Heat-bath dynamics of binary sequences without 0000 or 111

Each site of an infinite chain holds 0 or 1. There may be no string 0000 and no string 111. A configuration's weight has a factor 1/2 for each 1. At rate 1 each site is redrawn given all the others. Bound the generator's gap Δ in equilibrium.

All bounds are rounded outwards (lower ones down, upper ones up). The percentage width comes from the printed bounds, as does the percentage after “at least”, which is rounded down.

Minus the generator is H = Σhᵢ, with projectors hᵢ = 1 − (conditional average over site i). In each context, with a dot for that site, the odds of 0:1 are
2:1 in 001·001 001·010 001·011 010·010 010·011 010·100 010·101 100·100 100·101 101·001 101·010 101·011 110·010 110·011 110·100 110·101
Elsewhere its value is forced.
The moves connect all fillings of 5 or more sites, so only constants are invariant.

H² is H plus anticommutators, and only nearby ones can be negative. They obey {hᵢ,hⱼ} ≥ −c(hᵢ + hⱼ), with c the largest canonical correlation below 1 between the two sites, given the rest. The leading cases at each distance, one for each nonzero value:
context | joint weights | c²
001··010 | [[2,1], [1,0]] | 1²/(3·1·3·1) = 1/9
010··001 | [[0,2], [2,1]] | 4²/(2·3·2·3) = 4/9
001·0·010 | [[0,2], [2,1]] | 4²/(2·3·2·3) = 4/9
010·1·001 | [[2,1], [1,0]] | 1²/(3·1·3·1) = 1/9
001·00·100 | [[0,2], [2,1]] | 4²/(2·3·2·3) = 4/9
So c ≤ 2/3, 2/3 and 2/3 at distances 1, 2 and 3: H² ≥ (1 − 2Σc)H has coefficient −3 and fails.

The transfer matrix on 000, 001, 010, 011, 100, 101, 110 is [[0,1,0,0,0,0,0], [0,0,2,1,0,0,0], [0,0,0,0,2,1,0], [0,0,0,0,0,0,2], [2,1,0,0,0,0,0], [0,0,2,1,0,0,0], [0,0,0,0,2,1,0]]/2. From x²(4x⁵ − 2x³ − 3x² − 3x − 1) = 0 its top eigenvalue is 1.286, with left vector (1, 0.8888, 1.191, 0.5955, 1.286, 0.6431, 0.4630) and right (1, 2.572, 2.382, 1.852, 1.778, 2.572, 2.382). Unrounded, these give P(0001) = 0.08150, P(0010) = 0.13417, P(0011) = 0.05216, P(0100) = 0.13417, P(0101) = 0.09707, P(0110) = 0.08990, P(1000) = 0.08150, P(1001) = 0.10482, P(1010) = 0.09707, P(1011) = 0.03774, P(1100) = 0.05216, P(1101) = 0.03774.

Upper bounds. A test function Σₓe^(ikx)uₓ gives Δ ≤ f/S, its Dirichlet form over its variance, per site. Below, [w] is 1 where the string w occurs and 0 elsewhere. For u = [0] at k = π, f sums probability × rate × |change|² over one direction of each move that contributes: 100(1→0)1 0.0293 × 2/3 × 1; 10(1→0)01 0.0408 × 2/3 × 1; 10(1→0)1 0.0377 × 2/3 × 1; 1(1→0)001 0.0293 × 2/3 × 1; 1(1→0)01 0.0377 × 2/3 × 1. S is the Fourier sum of the covariances at all distances, and both come from unrounded values. The best few distinct bounds from each length of string, with k the best multiple of π/2 or π/3 for each u:
u | mean | covariance at distance 0, 1, … | k | S | f | Δ ≤
[0] | 0.589 | 0.242, −0.0791, −0.0341 | π | 0.368 | 0.117 | 0.318
[00] | 0.268 | 0.196, 0.00977, −0.0717 | π/2 | 0.4173 | 0.1438 | 0.345
[01] | 0.321 | 0.218, −0.103, −0.00606 | π/2 | 0.2600 | 0.1166 | 0.449
[001] | 0.186 | 0.152, −0.0347, −0.0347 | π/2 | 0.2636 | 0.1166 | 0.443
[010] | 0.231 | 0.178, −0.0535, 0.0164 | π | 0.368 | 0.117 | 0.318
[0001] | 0.0815 | 0.0749, −0.00664, −0.00664, −0.00664 | π/2 | 0.1113 | 0.06629 | 0.596
Optimizing u on 4, 5, 6, 7, 9 sites (5, 9, 15, 27, 80 parameters, 0.07 s) gives Δ ≤ 0.267, 0.227, 0.222, 0.219, 0.218 at k = π.

Lower bounds. Let εₘ be the least nonzero level of m consecutive terms with the worst fixed boundary. Terms more than 3 apart commute, so their products are ≥ 0, and ‖h‖ ≤ 1. Squaring the block and adding its translates, as Knabe did, then gives Δ ≥ (mεₘ − 3²)/(m − 3), which no length below makes positive. A semidefinite program also finds a γ for which H² − γH splits into positive m-term pieces and positive distant products, so Δ ≥ γ.
m | largest matrix | εₘ ≥ | that boundary | unknowns in the program | γ | seconds
4 | 10 | 0.0861 | 010…001 | 304 | fails (≈ −0.15) | 0.08
5 | 17 | 0.0861 | 011…001 | 1038 | 0.115 | 0.6
6 | 30 | 0.0999 | 011…001 | 3347 | 0.178 | 5
7 | 52 | 0.1042 | 100…001 | – | not run | 0.03
8 | 90 | 0.1121 | 100…001 | – | not run | 0.07
9 | 156 | 0.1274 | 011…001 | – | not run | 0.2

So 0.178 ≤ Δ ≤ 0.218, a width of 18% of the upper bound. The level ε₉ ≤ 0.1275, with 10, 17, 11, 8, 7, 8, 11, 17, 10% (100% in all before rounding) of its energy on successive terms (averaged over its degenerate states), lies at least 28% below Δ: the ends put it inside the bulk gap.